Spectral gap of a quantum graph with 13 vertices and 16 wires

The wires are AB, AC, CD, GI, IJ, JM of length 1; DG, EF, HJ of length 2; AD, CF, DE, EH, FG, HK, IL of length 3. The Hamiltonian is −d²/dx², with ψ continuous and outgoing slopes that add up to zero at each vertex, so λ₁ = 0. Bound the gap λ₂. How far does it rise when two vertices are merged?

Bounds are rounded outwards (lower ones down, upper ones up). Percentages and ratios come from the printed bounds.

Cutting AB, HK, IL or JM disconnects the graph, so rearrangement compares it only with an interval of the same length 33 (Nicaise): λ₂ ≥ π²/1089 ≥ 0.00906.

From above, take ψ linear on each wire, with A = −7, B = −7, C = −6, D = −5, E = −1, F = −3, G = 0, H = 7, I = 3, J = 5, K = 11, L = 5, M = 6.

wire | ℓ | ∫ψ′² | ∫ψ | ∫ψ²
AB | 1 | 0 | −7 | 49
AC | 1 | 1 | −13/2 | 127/3
AD | 3 | 4/3 | −18 | 109
CD | 1 | 1 | −11/2 | 91/3
CF | 3 | 3 | −27/2 | 63
DE | 3 | 16/3 | −9 | 31
DG | 2 | 25/2 | −5 | 50/3
EF | 2 | 2 | −4 | 26/3
EH | 3 | 64/3 | 9 | 43
FG | 3 | 3 | −9/2 | 9
GI | 1 | 9 | 3/2 | 3
HJ | 2 | 2 | 12 | 218/3
HK | 3 | 16/3 | 27 | 247
IJ | 1 | 4 | 4 | 49/3
IL | 3 | 4/3 | 12 | 49
JM | 1 | 1 | 11/2 | 91/3
all | 33 | 439/6 | −2 | 2461/3

With its mean removed, λ₂ ≤ (439/6)/(2461/3 − (−2)²/33) = 4829/54134 ≤ 0.08921.

On all such functions, ∫ψ′² − 0.087∫ψ² has the diagonal (2.188, 0.971, 2.188, 1.906, 0.9347, 0.9347, 1.659, 0.9347, 2.188, 2.384, 0.2463, 0.2463, 0.971) and the off-diagonals −1.0145 for ℓ = 1, −0.529 for ℓ = 2 and −0.3768 for ℓ = 3. Of its pivots 2.19, 0.501, 1.28, 0.345, 0.523, −1.42, 3.18, 0.894, 1.83, 1.62, 0.063, 0.147, 0.023, one is negative, so these functions' gap exceeds 0.087. The rest of a general ψ vanishes at the vertices, adds its energy without a cross term, and costs at least π²/9. By Cauchy–Schwarz, 1/λ₂ ≤ 1/0.087 + 9/π², so λ₂ ≥ 0.08060. Dividing the wires into equal elements, the same two arguments give:

length | nodes | lower | upper | width/upper | time
1 | 30 | 0.08368 | 0.08441 | 0.86% | 2 ms
1/2 | 63 | 0.08378 | 0.08396 | 0.21% | 4 ms
1/4 | 129 | 0.083805 | 0.083850 | 0.054% | 20 ms
1/8 | 261 | 0.083811 | 0.083823 | 0.014% | 60 ms

On a wire of length ℓ, a solution of energy k² is fixed by its end values, which allows an exact count. The number of levels below k² is Σ⌊kℓ/π⌋ plus the number of negative Gaussian pivots of the vertex matrix with diagonal Σ cot kℓ and off-diagonals −1/sin kℓ.

Here every kℓ is below π, so only the pivots count.

k | pivots, A to M | count
0.2895 | 7.56, 1.73, 4.42, 1.19, 1.78, −5.13, 10.9, 3.08, 6.30, 5.61, 0.203, 0.497, 0.00029 | 1
0.28951 | 7.56, 1.73, 4.42, 1.19, 1.78, −5.13, 10.9, 3.08, 6.30, 5.61, 0.203, 0.497, −0.00032 | 2

The count alone gives 0.0838102 ≤ λ₂ ≤ 0.0838161, and its lower bound is 9.3 times the first one. The elements' best lower bound is sharper, so in all 0.083811 ≤ λ₂ ≤ 0.0838161.

Merging is one constraint, so the new gap lies between λ₂ and λ₃. The same count gives λ₃ ≤ 0.1365, and is repeated for eight of the 78 pairs, starting where the trial ψ differs most.

merged | trial ψ at its vertices | new λ₂ ≥ | new λ₂ ≤ | change of midpoint
A with K | −7, 11 | 0.12476 | 0.12477 | +49%
A with L | −7, 5 | 0.098323 | 0.098324 | +17%
B with I | −7, 3 | 0.10691 | 0.10692 | +28%
A with G | −7, 0 | 0.10064 | 0.10066 | +20%
J with K | 5, 11 | 0.088824 | 0.088825 | +6.0%
H with I | 7, 3 | 0.088583 | 0.088585 | +5.7%
H with L | 7, 5 | 0.084409 | 0.084410 | +0.71%
J with L | 5, 5 | 0.083845 | 0.083846 | +0.04%

Among these, the largest rise is 49%, for A with K.